Ground-state bootstrap of a soft mode with two components

On the whole of ℝ², with ħ = 1, H = ½(p_x² + p_y²) + V and
  V = −2(x² + y²) − 0.25(x² + y²)² − x²y² + 0.25(x² + y²)³ − 2xy.
Bound the ground energy E₀ on both sides.

Bounds, including derived ones, are rounded outwards (lower ones down, upper ones up). Widths, growth factors and percentages come from the printed numbers, and keep two significant digits.

Expanded, V = 0.25x⁶ + 0.75x⁴y² + 0.75x²y⁴ + 0.25y⁶ − 0.25x⁴ − 1.5x²y² − 0.25y⁴ − 2x² − 2xy − 2y². The ground state is invariant under (x, y) → (−x, −y) and (x, y) → (y, x). The partial derivatives of V are
  V_x = 1.5x⁵ + 3x³y² + 1.5xy⁴ − x³ − 3xy² − 4x − 2y
  V_y = 1.5x⁴y + 3x²y³ + 1.5y⁵ − 3x²y − y³ − 2x − 4y
Stationarity, ⟨[H, O]⟩ = 0, gives
  O = xp_x: ⟨p_x²⟩ = 1.5⟨x⁶⟩ + 3⟨x⁴y²⟩ + 1.5⟨x²y⁴⟩ − ⟨x⁴⟩ − 3⟨x²y²⟩ − 4⟨x²⟩ − 2⟨xy⟩
So E₀ = ⟨ε⟩, with ε = x⁶ + 3x⁴y² + 3x²y⁴ + y⁶ − 0.75x⁴ − 4.5x²y² − 0.75y⁴ − 4x² − 4xy − 4y².

Every state has ⟨O†O⟩ ≥ 0, and the ground state also has ⟨O†[H, O]⟩ ≥ 0, as O cannot lower its energy. For O = ∂_x + W, with a polynomial W, these are ⟨P⟩ ≥ 0 and ⟨N⟩ ≥ 0, where
  P = xV_x + W² − W_x, N = ½V_xx − 2WV_x + 0.5|∇W|², and likewise in the other variables.

From below:
  O = ∂_x − 0.75x − 0.64y + 0.58x³ + 0.5x²y + 0.6xy² − 0.27y³: P₁ = 1.8364x⁶ + 0.58x⁵y + 3.946x⁴y² + 0.2868x³y³ + 1.59x²y⁴ − 0.324xy⁵ + 0.0729y⁶ − 1.87x⁴ − 1.4924x³y − 4.54x²y² − 0.363xy³ + 0.3456y⁴ − 5.1775x² − 2.04xy − 0.1904y² + 0.75
  O = ∂_y − 0.64x − 0.75y − 0.27x³ + 0.6x²y + 0.5xy² + 0.58y³: P₂ = 0.0729x⁶ − 0.324x⁵y + 1.59x⁴y² + 0.2868x³y³ + 3.946x²y⁴ + 0.58xy⁵ + 1.8364y⁶ + 0.3456x⁴ − 0.363x³y − 4.54x²y² − 1.4924xy³ − 1.87y⁴ − 0.1904x² − 2.04xy − 5.1775y² + 0.75
  ε − 0.5P₁ − 0.5P₂ = 0.04535x⁶ − 0.128x⁵y + 0.232x⁴y² − 0.2868x³y³ + 0.232x²y⁴ − 0.128xy⁵ + 0.04535y⁶ + 0.0122x⁴ + 0.9277x³y + 0.04x²y² + 0.9277xy³ + 0.0122y⁴ − 1.31605x² − 1.96xy − 1.31605y² − 0.75
This equals −3.5 + Σ vᵀGv, where the positive pivots of G's Gaussian elimination show that it is a sum of squares:
  v = (y², xy, x², 1), G = [0.2402, 0.19985, 0.239, −0.805525; 0.19985, 0.186, 0.19985, −0.694; 0.239, 0.19985, 0.2402, −0.805525; −0.805525, −0.694, −0.805525, 2.75], pivots ≈ 0.24, 0.020, 0.0023, 0.017
  v = (y³, xy², x²y, x³, y, x), G = [0.04535, −0.064, 0.0638, −0.0435, −0.114, 0.111; −0.064, 0.1044, −0.0999, 0.0638, 0.153, −0.156; 0.0638, −0.0999, 0.1044, −0.064, −0.156, 0.153; −0.0435, 0.0638, −0.064, 0.04535, 0.111, −0.114; −0.114, 0.153, −0.156, 0.111, 0.295, −0.286; 0.111, −0.156, 0.153, −0.114, −0.286, 0.295], pivots ≈ 0.045, 0.014, 0.0077, 0.0031, 0.0012, 0.0010
Hence E₀ ≥ −3.5.

From above:
  O = ∂_x + 2x − 0.1y + 0.3x²y − 0.3y³: N₃ = −0.9x⁷y − 0.9x⁵y³ + 0.9x³y⁵ + 0.9xy⁷ − 6x⁶ + 0.9x⁵y − 12x⁴y² + 1.8x³y³ − 6x²y⁴ − 1.5xy⁵ + 7.795x⁴ + 2.2x³y + 17.61x²y² − 3xy³ − 0.045y⁴ + 14.47x² + 8.4xy − 1.81y² + 0.005
  O = ∂_y − 0.1x + 2y − 0.3x³ + 0.3xy²: N₄ = 0.9x⁷y + 0.9x⁵y³ − 0.9x³y⁵ − 0.9xy⁷ − 1.5x⁵y − 6x⁴y² + 1.8x³y³ − 12x²y⁴ + 0.9xy⁵ − 6y⁶ − 0.045x⁴ − 3x³y + 17.61x²y² + 2.2xy³ + 7.795y⁴ − 1.81x² + 8.4xy + 14.47y² + 0.005
  −ε − 0.2N₃ − 0.2N₄ = 0.2x⁶ + 0.12x⁵y + 0.6x⁴y² − 0.72x³y³ + 0.6x²y⁴ + 0.12xy⁵ + 0.2y⁶ − 0.8x⁴ + 0.16x³y − 2.544x²y² + 0.16xy³ − 0.8y⁴ + 1.468x² + 0.64xy + 1.468y² − 0.002
This equals −0.2 + Σ vᵀGv:
  v = (y², 1), G = [0.1, −0.116; −0.116, 0.198], pivots ≈ 0.10, 0.063
  v = (y³, xy², x²y, x³, y, x), G = [0.2, 0.06, 0.07, 0.026, −0.45, −0.22; 0.06, 0.46, −0.386, 0.04, 0.3, −0.58; 0.07, −0.386, 0.52, 0.06, −0.692, 0.29; 0.026, 0.04, 0.06, 0.2, −0.21, −0.4; −0.45, 0.3, −0.692, −0.21, 1.7, 0.32; −0.22, −0.58, 0.29, −0.4, 0.32, 1.468], pivots ≈ 0.20, 0.44, 0.12, 0.14, 0.048, 0.013
Hence E₀ ≤ 0.2.

Give weight 1 to x and y and weight 3 to each momentum. Both conditions, for all O up to a total weight, and stationarity, for products of two such O, form a semidefinite program in the moments. Its least and greatest ⟨H⟩ bound E₀, and its duals are checked exactly. The width between the bounds is relative to the zero-point energy, E₀ − min V ≈ 4.05.

constraints | free moments | lower | upper | width | seconds
⟨V⟩ with position moments only | 9 | −6.8331 | none | — | 0.03
weight 3, without ⟨O†[H, O]⟩ ≥ 0 | 9 | −3.47 | none | — | 0.04
weight 3 (12 operators) | 12 | −3.47 | −0.26 | 0.79 | 0.08
weight 4 (21 operators) | 21 | −2.94 | −1.35 | 0.39 | 0.1
weight 5 (33 operators) | 31 | −2.829 | −2.37 | 0.11 | 0.2
weight 6 (51 operators) | 42 | −2.78805 | −2.731 | 0.014 | 0.4
weight 7 (75 operators) | 57 | −2.787904 | −2.772 | 0.0039 | 1
weight 8 (105 operators) | 75 | −2.78789328 | −2.7796 | 0.0020 | 3
weight 9 (145 operators) | 93 | −2.78789316 | −2.78789283 | 8.1×10⁻⁸ | 10

Trial states give E₀ ≤ −2.63 (Hartree product) and E₀ ≤ −2.78789305 (44 oscillator states a variable). The bootstrap's upper bound passes the first at weight 6.

With constraints left out at weight 7, each bound's distance from the opposite end of the best interval, [−2.78789316, −2.78789305], grows by the factor in brackets:

restriction | lower | upper
momenta appear in no product | −2.881 (×8500) | −1.12 (×100)
no product of two momenta | −2.78807 (×16) | −2.68 (×6.8)
no O above weight 3 mixes variables | −2.870 (×7500) | −1.50 (×81)
⟨O†O⟩ only without momenta | −2.7891 (×110) | −2.729 (×3.7)
⟨O†O⟩ only to weight 6 | −2.787949 (×5.1) | −2.765 (×1.4)

The same constraints bound other means. The further columns are uncertified.

mean of | certified at weight 7 | a loose optimum at weight 3, without ⟨O†[H, O]⟩ ≥ 0 | Hartree product state
x² | [1.114, 1.127] | 1.24 | 1.09
xy | [0.908, 0.926] | 1.06 | 0.93
x⁴ | [1.830, 1.856] | 1.92 | 1.71
p_x² | [1.695, 1.760] | 1.61 | 1.79

The covariance of x and y is in [0.908, 0.926], so they are correlated. The variance of x is at least 1.114, so the dipole sum rule makes its polarizability at least 4 × 1.114² ≥ 4.963. A Gaussian with variances 0.13 and 0.13, centred at (0.99, 0.99), gives E₀ ≤ −2.460, above the best upper bound by 8.1% of the zero-point energy.